Lehmann's bounds on three ¹A₁ levels of two electrons on charges 1/2, 3/2 and 1/2 (isosceles triangle with apex angle 120°, R = 1.5 bohr)

Two electrons move in the continuum around fixed point charges: X(1) and X(3) are each a distance R from X(2), at an angle of 120°, where R = 1.5. In atomic units Ĥ = h₁ + h₂ + 1/r₁₂, with h = −∇²/2 − (1/2)/r_X(1) − (3/2)/r_X(2) − (1/2)/r_X(3). Energies omit the Coulomb energy among the centres, 2·(3/4)/1.5 + (1/4)/2.598 ≈ 1.096. The point group is C2v, with X(1) at (0, 1.30, −0.45), X(2) at (0, 0, 0.30) and X(3) at (0, −1.30, −0.45). In the sector ¹A₁ (totally symmetric), the levels are E₀ ≤ E₁ ≤ …, with each multiplet counted once. Enclose the lowest few together.

Energy bounds are rounded outwards (lower ones and ρ down, upper ones up), and certified gaps are rounded up. Heights above E₀ and their percentages come from the printed bounds.

The states of h below −0.156 are counted by the eigenvalues above 1 of its Birman–Schwinger kernel. Expanding that in 1518 Sturmians, with a bound on the rest, shows that eigenvalue number 31 is at most 0.914, so there are only 30: 13×a₁ + 7×b₂ + 7×b₁ + 3×a₂. Gaussian orbitals |i⟩ approximate those, and 6×a₁ + 3×b₁ + 3×b₂ + a₂ more allow for correlation. Bounds on their residuals prove h ≥ Σ eᵢ|i⟩⟨i| − 0.156(1 − P), where P projects on all 43. These are the main ones used below, with their radius about the centre of charge, their mean inverse distance from each kind of centre (which shows where they sit) and their e:

orbital | √⟨r²⟩ | ⟨1/r_X(1)⟩ | ⟨1/r_X(2)⟩ | e
1a₁ | 1.11 | 0.68 | 1.53 | −1.7873
2a₁ | 2.44 | 0.52 | 0.59 | −0.7282
3a₁ | 3.3 | 0.35 | 0.49 | −0.5923
4a₁ | 4.3 | 0.32 | 0.29 | −0.3684
5a₁ | 4.8 | 0.25 | 0.26 | −0.3344
6a₁ | 5.6 | 0.24 | 0.26 | −0.3282
7a₁ | 6.8 | 0.19 | 0.24 | −0.2883

Without repulsion a configuration has its bare energy, the sum of its e. A state with an electron outside P is only known to lie above −1.7873 − 0.156 = −1.9433, a ceiling on every bound from these orbitals. Bazley's projection restores part of the repulsion: by Cauchy–Schwarz, 1/r₁₂ is at least the operator that is (Q r₁₂ Q)⁻¹ on a set Q of configurations and 0 elsewhere, so that replacement lowers every level.

Alone in Q, a configuration is lifted by 1/⟨r₁₂⟩, which is less than its true ⟨1/r₁₂⟩, while the others stay at their bare energies. The lowest few are:

sector | configuration | bare | ⟨r₁₂⟩ | bare + 1/⟨r₁₂⟩ | ⟨1/r₁₂⟩
¹A₁ | (1a₁)² | −1.7873 − 1.7873 = −3.5746 | 1.393 | −2.86 | 0.969
¹A₁ | 1a₁ 2a₁ | −1.7873 − 0.7282 = −2.5155 | 2.376 | −2.09 | 0.583
¹A₁ | 1a₁ 3a₁ | −1.7873 − 0.5923 = −2.3796 | 3.115 | −2.06 | 0.456
¹A₁ | 1a₁ 4a₁ | −1.7873 − 0.3684 = −2.1557 | 4.172 | −1.92 | 0.297
¹A₁ | 1a₁ 5a₁ | −1.7873 − 0.3344 = −2.1217 | 4.598 | −1.90 | 0.265
¹A₁ | 1a₁ 6a₁ | −1.7873 − 0.3282 = −2.1155 | 5.332 | −1.93 | 0.256
¹A₁ | 1a₁ 7a₁ | −1.7873 − 0.2883 = −2.0756 | 6.402 | −1.92 | 0.223

That projection supplies a ρ ≤ Eₙ. Take the lowest n Ritz functions ψ of K correlated Gaussians, with upper bounds λ and residuals r = (Ĥ − λ)ψ. If their matrix of (Ĥ − x)(Ĥ − ρ) has k negative eigenvalues, then at least k levels lie between x and ρ, so Eₙ₋ₖ > x. That is Lehmann's bound. Even with half its kinetic energy, h is certified to stay above −3. So with T the electrons' kinetic energy and any s > 0, Ĥ + c ≥ (T + s)/2 for c = 6 + s/2. Dividing the product by Ĥ + c gives a weighted bound, in which (ρ + c)μ takes the place of ‖r‖² when x is near λ, for a certified μ ≥ 2⟨r|(T + s)⁻¹|r⟩. For comparison, "one by one" estimates the gap from applying that to single functions from the top down, each taking as its ρ the better of the result for the level above and Bazley's bound on it.

¹A₁ has 19·20/2 (a₁⊗a₁) + 10·11/2 (b₂⊗b₂) + 10·11/2 (b₁⊗b₁) + 4·5/2 (a₂⊗a₂) = 310 configurations. With Q made from the lowest orbitals:

orbitals | size of Q | E₀ ≥ | E₁ ≥ | E₂ ≥ | E₃ ≥
1 | 1 | −2.8569 | −2.5155 | −2.3796 | −2.1557
2 | 2 | −2.8526 | −2.5155 | −2.3796 | −2.1557
3 | 4 | −2.8447 | −2.3796 | −2.1557 | −2.1217
4 | 5 | −2.8428 | −2.3796 | −2.1557 | −2.1217
6 | 12 | −2.8301 | −2.1217 | −2.1155 | −2.0809
9 | 18 | −2.8290 | −2.1217 | −2.1155 | −2.0801
13 | 34 | −2.8265 | −2.0829 | −2.0756 | −2.0311
30 | 153 | −2.8209 | −2.0814 | −2.0356 | ceiling
36 | 211 | −2.8080 | −2.0763 | −2.0329 | ceiling
43 | 310 | −2.7647 | −2.0640 | −2.0239 | ceiling

Take n = 3, ρ = −1.944, s = 2 and c = 7. In brackets is each Ritz value's gap to its weighted lower bound, with both rounded outwards:

K | λ₀ | λ₁ | λ₂ | seconds
12 | −2.720 (1.075) | −2.028 (1.536) | −1.999 (0.897) | 0.7
24 | −2.729 (0.073) | −2.049 (0.662) | −2.0143 (0.3618) | 1.9
48 | −2.7333 (0.0093) | −2.0552 (0.0888) | −2.0180 (0.0897) | 4.6
96 | −2.7338 (0.0014) | −2.0560 (0.0138) | −2.0186 (0.0140) | 13
192 | −2.73389 (0.00018) | −2.0561 (0.0021) | −2.0187 (0.0027) | 43
384 | −2.733908 (0.000023) | −2.05614 (0.00035) | −2.01875 (0.00036) | 160

At K = 384, the certified gaps compare with the estimates from the matrix's diagonal alone:

level | ‖r‖²/(ρ − λ) | unweighted gap | μ(ρ + c)/(ρ − λ) | weighted gap | one by one
E₀ | 0.0370/0.789908 ≈ 0.047 | 0.049 | 3.52×10⁻⁶·5.056/0.789908 ≈ 2.3×10⁻⁵ | 0.000023 | 2.6×10⁻⁵
E₁ | 0.0343/0.11214 ≈ 0.31 | 0.36 | 7.49×10⁻⁶·5.056/0.11214 ≈ 0.00034 | 0.00035 | 0.0010
E₂ | 0.0291/0.07475 ≈ 0.39 | 0.35 | 5.05×10⁻⁶·5.056/0.07475 ≈ 0.00034 | 0.00036 | 0.00034

level | leading configurations (uncertified) | best enclosure | height above E₀
E₀ | (1a₁)² 91% | [−2.733931, −2.733908] | —
E₁ | 1a₁ 2a₁ 66%, 1a₁ 6a₁ 22% | [−2.05649, −2.05614] | [0.677418, 0.677791] (±0.028%)
E₂ | 1a₁ 3a₁ 66%, 1a₁ 7a₁ 29% | [−2.01911, −2.01875] | [0.714798, 0.715181] (±0.027%)